Casimir inequalities for a spin-½ Heisenberg strip with two sites, two triangles and one square per cell

Each cell n ∈ ℤ has spins aₙ and bₙ of length ½ (ħ = 1), and

H = Σₙ [3 aₙ·bₙ + 2 (aₙ·bₙ₊₁ + aₙ·aₙ₊₂ + bₙ·bₙ₊₂ + bₙ·aₙ₊₂)].

Bound the ground-state energy per cell, e, in exact rationals by adding angular momenta.

Bounds and percentage ranges are rounded outwards (lower ends down, upper ends up), but a fraction's decimal after ≈ is rounded to the nearest. The gap and percentages come from the printed bounds.

Averaged over n, let x = ⟨aₙ·bₙ⟩, y = ⟨aₙ·bₙ₊₁⟩, z = ⟨aₙ·aₙ₊₂ + bₙ·bₙ₊₂⟩/2 and u = ⟨bₙ·aₙ₊₂⟩, so that e = 3x + 2y + 4z + 2u. A block here is two groups of spins, with one coupling inside each and one between them. The pairs in a group of total length A add up to [A(A + 1) − Σs(s + 1)]/2, and groups of lengths A ≥ B have a scalar product in [−B(A + 1), AB]. A block's lowest level, averaged over its images under the lattice's symmetries, is a linear inequality on the means, and a linear program combines these.

Single bonds give x ≥ −3/4, y ≥ −3/4, z ≥ −3/4 and u ≥ −3/4, so e ≥ −9/4 − 3/2 − 3 − 3/2 = −33/4 = −8.25.

Blocks of three spins:
- a₁·(b₁ + b₂) ≥ −½×(1 + 1), so x + y ≥ −1 (the last optimum had −3/2).
- (a₁ + b₁ + a₃)² ≥ 3/4 (spin ½ or more) puts its three pairs' sum at or above (3/4 − 3×3/4)/2, so x + z + u ≥ −3/4 (was −9/4).
- a₁·(b₂ + a₃) ≥ −½×(1 + 1), so y + z ≥ −1 (was −3/2).
- a₃·(a₁ + a₅) ≥ −½×(1 + 1), so z ≥ −1/2 (was −3/4).
Then e = (x + y) + 2(x + z + u) + (y + z) + z ≥ −1 − 3/2 − 1 − 1/2 = −4. An optimal point is x = −1/2, y = −1/2, z = −1/2, u = 1/4.

Blocks of four spins:
- a₁·(b₁ + b₂ + a₃) ≥ −½×(3/2 + 1), so x + y + z ≥ −5/4 (was −3/2).
Then e = (x + y + z) + 2(x + z + u) + (y + z) ≥ −5/4 − 3/2 − 1 = −15/4 = −3.75. An optimal point is x = −1/4, y = −3/4, z = −1/4, u = −1/4. Such blocks of five or six gain nothing in x, y, z and u alone.

Bring in the uncoupled p = ⟨aₙ·aₙ₊₁ + bₙ·bₙ₊₁⟩/2, which must cancel in the end:
- a₃·(a₁ + b₃ + b₄ + a₅) ≥ −½×(2 + 1), so x + y + 2z ≥ −3/2.
- With a₃ + b₃ of length 0 or 1, (a₃ + b₃)·(b₁ + a₂ + b₄ + a₅) + 3 a₃·b₃ is at least 0 − 9/4 = −9/4 or −3 + 3/4 = −9/4, so 3x + 2y + 2z + 2u + 2p ≥ −9/4.
- a₃·(a₁ + b₄ + a₅) ≥ −½×(3/2 + 1), so y + 2z ≥ −5/4.
- With a₁ + a₃ of length 0 or 1, −2 a₂·(a₁ + a₃) + a₁·a₃ is at least 0 − 3/4 = −3/4 or −1 + 1/4 = −3/4, so z − 4p ≥ −3/4.
Then e = (3/7)(x + y + 2z) + (4/7)(3x + 2y + 2z + 2u + 2p) + (6/7)(x + z + u) + (3/7)(y + 2z) + (2/7)(z − 4p) ≥ −9/14 − 9/7 − 9/14 − 15/28 − 3/14 = −93/28 ≈ −3.3214. An optimal point is x = −1/4, y = −9/28, z = −13/28, u = −1/28, p = 1/14.

Bring in the uncoupled q = ⟨aₙ·bₙ₊₂⟩, r = ⟨bₙ·aₙ₊₄⟩ and t = ⟨aₙ·aₙ₊₄ + bₙ·bₙ₊₄⟩/2, which must cancel in the end:
- With a₁ + b₁ + b₃ + a₅ of length 0, 1 or 2, 4 a₃·(a₁ + b₁ + b₃ + a₅) + a₁·b₁ + a₁·b₃ + a₁·a₅ + b₁·b₃ + b₁·a₅ + b₃·a₅ is at least 0 − 3/2 = −3/2, −4 − 1/2 = −9/2 or −6 + 3/2 = −9/2, so 5x + 9z + 5u + q + r + t ≥ −9/2.
- With a₁ + b₁ of length 0 or 1, −2 a₅·(a₁ + b₁) + a₁·b₁ is at least 0 − 3/4 = −3/4 or −1 + 1/4 = −3/4, so x − 2r − 2t ≥ −3/4.
- With a₂ + b₃ of length 0 or 1, −2 a₁·(a₂ + b₃) + a₂·b₃ is at least 0 − 3/4 = −3/4 or −1 + 1/4 = −3/4, so y − 2p − 2q ≥ −3/4.
Then e = (6/23)(x + y + 2z) + (31/46)(3x + 2y + 2z + 2u + 2p) + (3/23)(5x + 9z + 5u + q + r + t) + (3/46)(x − 2r − 2t) + (15/46)(y + 2z) + (3/46)(y − 2p − 2q) + (7/23)(z − 4p) ≥ −9/23 − 279/184 − 27/46 − 9/184 − 75/184 − 9/184 − 21/92 = −297/92 ≈ −3.2283. An optimal point is x = −1/4, y = −41/92, z = −37/92, u = 1/92, p = 2/23, q = 3/46, r = 0, t = 1/4.

All two-group blocks of up to six among nine consecutive spins (ordered a₁, b₁, a₂, …), with 12 unknowns, give e ≥ −2.9314 from 11 inequalities, a separate certificate that is not printed. The uncoupled p, q, r and t were picked with hindsight, by trying subsets of the means in this program's certificate.

From above, take products of blocks in which two groups at full length are coupled to their least total spin. The projection theorem gives the moments, and a bond between blocks has their product. Periods of 1, 2, 3 and 4 cells were searched.
- Single spins, repeated every four cells: point a₁, b₃, a₄, b₄ up and b₁, a₂, b₂, a₃ down. Then x = (−2×1/4 + 2×1/4)/4 = 0, y = −1/4, z = −1/4 and u = (2×1/4 − 2×1/4)/4 = 0, so e ≤ −3/2 = −1.5.
- Pairs, repeated every cell: couple a₁ with b₁ to a singlet, so that ⟨a₁·b₁⟩ = −3/4. Then x = −3/4, y = 0, z = 0 and u = 0, so e ≤ −9/4 = −2.25.
- Up to four spins: nothing lower was found.

Numerically, locally translation-invariant density matrices on 10 spins certify e ≥ −2.655 (0.5 s for the best cluster tried), and a matrix-product state of bond dimension 32 certifies e ≤ −2.555 (1 s). The gap between the rational bounds −2.9314 (from all two-group blocks) and −9/4 is 0.681, about 27% of |e| ≈ 2.555. By the numerical bounds, the rational lower bound's own error is 40 to 56% of that gap.

The matrix-product state has x = −0.5978, y = −0.0849, z = −0.2232, u = 0.1501, p = 0.0435, q = 0.1685, r = −0.0314 and t = 0.0468 (uncertified). Its excess over −297/92 is the sum of each inequality's slack times its multiplier:

inequality | slack | multiplier | product
x + y + 2z ≥ −3/2 | 0.3709 | 6/23 | 0.0968
3x + 2y + 2z + 2u + 2p ≥ −9/4 | 0.2276 | 31/46 | 0.1534
5x + 9z + 5u + q + r + t ≥ −9/2 | 0.4366 | 3/23 | 0.0569
x − 2r − 2t ≥ −3/4 | 0.1214 | 3/46 | 0.0079
y + 2z ≥ −5/4 | 0.7187 | 15/46 | 0.2344
y − 2p − 2q ≥ −3/4 | 0.2411 | 3/46 | 0.0157
z − 4p ≥ −3/4 | 0.3528 | 7/23 | 0.1074

These products, from the rounded means, add up to 0.6725.

With coupling J on the y, z and u bonds, e = 3x + Jy + 2Jz + Ju. Keep to coupled pairs. Other blocks then matter too:
- a₃·(a₁ + b₁ + b₄) ≥ −½×(3/2 + 1), so y + z + u ≥ −5/4.
- a₃·(a₁ + b₁ + b₄ + a₅) ≥ −½×(2 + 1), so y + 2z + u ≥ −3/2.

J | optimal x, y, z, u | e ≥
0 to 3/2 | −3/4, −1/4, −1/4, 1/4 | −9/4 − (1/2)J
3/2 to 12 | −1/4, −3/4, −1/4, −1/4 | −3/4 − (3/2)J